Testing the largest local energy for a quartic-plus-sextic potential in five dimensions

(a) A particle in five dimensions has H = −∇² + V with V = 9r⁶ − r⁴/4 (ħ²/2m = 1). E₀ is its lowest energy with angular momentum ℓ = 1. Writing ψ = rYf(r), with Y a spherical harmonic, makes f a radial function in 7 dimensions, with ∇²f = f″ + 6f′/r and weight r⁶. Let φ > 0 stand for f and have −φ′/φ = W, where W = 3r − 4r³. Prove or refute the claim E₀ ≤ sup Hφ/φ.
(b) As in (a), with V = 9r⁶ − r⁴.
(c) As in (a), with V = 9r⁶ − 2r⁴ and W = −3r³.

Bounds are rounded outwards (lower ones down, upper ones up). Gaps and percentages come from the rounded numbers as printed.

(a) The local energy is U = Hφ/φ = V + div W − W², where div W = W′ + 6W/r. Here
  div W = 21 − 36r² and W² = 16r⁶ − 24r⁴ + 9r²
  U = −7r⁶ + 95r⁴/4 − 45r² + 21
  21 − U = 7r⁶ − 95r⁴/4 + 45r² = 7r²(r² − 2)² + 17r⁴/4 + 17r² ≥ 0
so sup U ≤ 21. That would bound E₀ if φ were a trial state, but it is not normalizable.

The other half of Barta's inequality, E₀ ≥ inf U, holds for any other W too, and needs no decay. With W = br² + a/r, U = 9r⁶ − (b² + 1/4)r⁴ + (8b − 2ab)r + (5a − a²)/r², and inf U is largest near a = 0.426 and b = 4.53. For W = 9r²/2 + 7/(16r),
  div W = 36r + 35/(16r²) and W² = 81r⁴/4 + 63r/16 + 49/(256r²)
  U = 9r⁶ − 41r⁴/2 + 513r/16 + 511/(256r²)
  r²(U − 45/2) = 9r⁸ − 41r⁶/2 + 513r³/16 − 45r²/2 + 511/256 = (r − 1)²[(r − 3/5)²(9r⁴ + 144r³/5 + 75r²/2 + 12775r/432 + 395/72) + 8r⁴/25 + 3253r³/54000] + (3/20)(r − 3/8)² ≥ 0
so E₀ ≥ 45/2 = 22.5. That exceeds 21, so the claim is false.

Upper bound. The state f = e^(−ar²/2) has ⟨rⁿ⁺²⟩/⟨rⁿ⟩ = (n + 7)/(2a), and kinetic energy 7a/2. So ⟨H⟩ = 7a/2 + 6237/(8a³) − 63/(16a²), which has a minimum near a = 5.06, and a = 5 gives E₀ ≤ 35/2 + 6237/1000 − 63/400 = 47159/2000 < 23.58.

So 22.50 ≤ E₀ ≤ 23.58, a gap of 4.7% of the height above the bottom of the well (23.0). Numerically (uncertified) E₀ ≈ 22.971. On the same scale the lower bound misses it by 2.0%, and the upper by 2.6%.

(b) Here
  div W = 21 − 36r² and W² = 16r⁶ − 24r⁴ + 9r²
  U = −7r⁶ + 23r⁴ − 45r² + 21
  21 − U = 7r⁶ − 23r⁴ + 45r² = 7r²(r² − 2)² + 5r⁴ + 17r² ≥ 0
so sup U ≤ 21. That would bound E₀ if φ were a trial state, but it is not normalizable.

With W = br² + a/r, U = 9r⁶ − (b² + 1)r⁴ + (8b − 2ab)r + (5a − a²)/r², and inf U is largest near a = 0.409 and b = 4.43. For W = 22r²/5 + 2/(5r),
  div W = 176r/5 + 2/r² and W² = 484r⁴/25 + 88r/25 + 4/(25r²)
  U = 9r⁶ − 509r⁴/25 + 792r/25 + 46/(25r²)
  r²(U − 109/5) = 9r⁸ − 509r⁶/25 + 792r³/25 − 109r²/5 + 46/25 = (r − 1)²[(r − 7/12)²(9r⁴ + 57r³/2 + 14731r²/400 + 11419r/400 + 54073/11520) + 713r/345600 + 8299/331776] + (256/225)(r − 7/16)² ≥ 0
so E₀ ≥ 109/5 = 21.8. That exceeds 21, so the claim is false.

Upper bound. The state f = e^(−ar²/2) has ⟨rⁿ⁺²⟩/⟨rⁿ⟩ = (n + 7)/(2a), and kinetic energy 7a/2. So ⟨H⟩ = 7a/2 + 6237/(8a³) − 63/(4a²), which has a minimum near a = 5.00, and a = 5 gives E₀ ≤ 35/2 + 6237/1000 − 63/100 = 23107/1000 < 23.11.

So 21.80 ≤ E₀ ≤ 23.11, a gap of 5.8% of the height above the bottom of the well (22.5). Numerically (uncertified) E₀ ≈ 22.485. On the same scale the lower bound misses it by 3.0%, and the upper by 2.8%.

(c) Here
  div W = −27r² and W² = 9r⁶
  U = −2r⁴ − 27r²
  −U = 2r⁴ + 27r² ≥ 0
so sup U ≤ 0. That would bound E₀ if φ were a trial state, but it is not normalizable.

With W = ar, U = 9r⁶ − 2r⁴ − a²r² + 7a, and inf U is largest near a = 4.07. For W = 4r,
  div W = 28 and W² = 16r²
  U = 9r⁶ − 2r⁴ − 16r² + 28
  U − 18 = 9r⁶ − 2r⁴ − 16r² + 10 = 9r²(r² − 2/3)² + 10(r² − 1)² ≥ 0
so E₀ ≥ 18. That exceeds 0, so the claim is false.

Upper bound. The state f = e^(−ar²/2) has ⟨rⁿ⁺²⟩/⟨rⁿ⟩ = (n + 7)/(2a), and kinetic energy 7a/2. So ⟨H⟩ = 7a/2 + 6237/(8a³) − 63/(2a²), which has a minimum near a = 4.91, and a = 5 gives E₀ ≤ 35/2 + 6237/1000 − 63/50 = 22477/1000 < 22.5.

So 18.0 ≤ E₀ ≤ 22.5, a gap of 21% of the height above the bottom of the well (21.8). Numerically (uncertified) E₀ ≈ 21.81. On the same scale the lower bound misses it by 17%, and the upper by 3.2%.